Two electrons in a prolate quantum dot

Two electrons in a trap with frequencies 1.8, 1.8 and 1 have the relative Hamiltonian H = p² + ¼[3.24(x² + y²) + z²] + λ/r on ℝ³, in oscillator units, with λ = 2. E₁ ≤ E₂ ≤ … are its singlet levels that are odd in z, with angular momentum 1 about that axis.

Bounds, including ρ, are rounded outwards (lower ones down, upper ones up). Gaps come from the printed numbers.

At λ = 0, the levels (i + ½) + 1.8(j + 1), with i odd and j = 1, 3, …, begin with 5.1 at (1, 1), 7.1 at (3, 1), 8.7 at (1, 3), 9.1 at (5, 1) and 10.7 at (3, 3). The tangent 2/r ≥ 3/2.42 − r²/2.42³ takes 0.2822 off each squared trap frequency, leaving modes 0.8472 and 1.7198. So E₁ ≥ 5.950 from 1.2397 + 1.5 × 0.8472 + 2 × 1.7198 and E₂ ≥ 7.644 from 1.2397 + 3.5 × 0.8472 + 2 × 1.7198.

Trial functions are rᵏ Y(l, m = 1) exp(−0.325r²), with θ the angle from the z axis and |l| ≤ k ≤ D. H sends rᵏ to [l(l + 1) − k(k + 1)]rᵏ⁻² + λrᵏ⁻¹ + (1.3k + 1.95)rᵏ + (0.3875 − 0.56 cos²θ)rᵏ⁺², and between l = 2, 4 and 6, cos²θ has diagonal 3/7, 37/77, 27/55 and couplings √(8/147) and √(280/4719).

Levels rise with λ, and if Eₙ₊₁ ≥ ρ, a state with mean η < ρ and variance σ² proves Eₙ ≥ η − σ²/(ρ − η). So start from E₅ ≥ 10.7, and raise λ while the Ritz value of E₄ (D = 28) stays under that.
λ | Ritz values just below η | η − σ²/(ρ − η) | from here on
2 | 6.06, 7.89, 9.54 | 9.81003 − (9.93×10⁻¹³)/(10.7 − 9.81003) | E₄ ≥ 9.81

At λ = 2, take ρ = 9.81. On the lowest three Ritz vectors, each negative eigenvalue μ of H − ρ against (H − ρ)² gives one of Lehmann's lower bounds ρ + 1/μ, from E₃ down. E₁'s gap is relative to its Coulomb shift 0.958.
D | functions | E₃ | E₂ | E₁ | σ² for E₁ | gap | time
4 | 4 | [7.64, 10.03] | [6.05, 8.34] | ≤ 6.085 | 0.13 | – | 7 ms
6 | 9 | [8.04, 9.61] | [7.72, 7.96] | [6.0538, 6.0601] | 0.015 | 0.66% | 8 ms
8 | 16 | [9.34, 9.55] | [7.877, 7.901] | [6.05799, 6.05829] | 0.0011 | 0.031% | 10 ms
12 | 36 | [9.5350, 9.5368] | [7.89432, 7.89450] | [6.05818643, 6.05818723] | 3.0×10⁻⁶ | 8.4×10⁻⁵% | 20 ms
16 | 64 | [9.5366962, 9.5367023] | [7.89447358, 7.89447412] | [6.058187039, 6.058187042] | 5.0×10⁻⁹ | 3.1×10⁻⁷% | 40 ms
For E₁ alone, ρ = 7.644 would have served too. E₁'s trial state has weights 0.8986, 0.0955, 0.0056, 0.0002 in l = 2, 4, 6, 8, and under 0.0001 in each other l.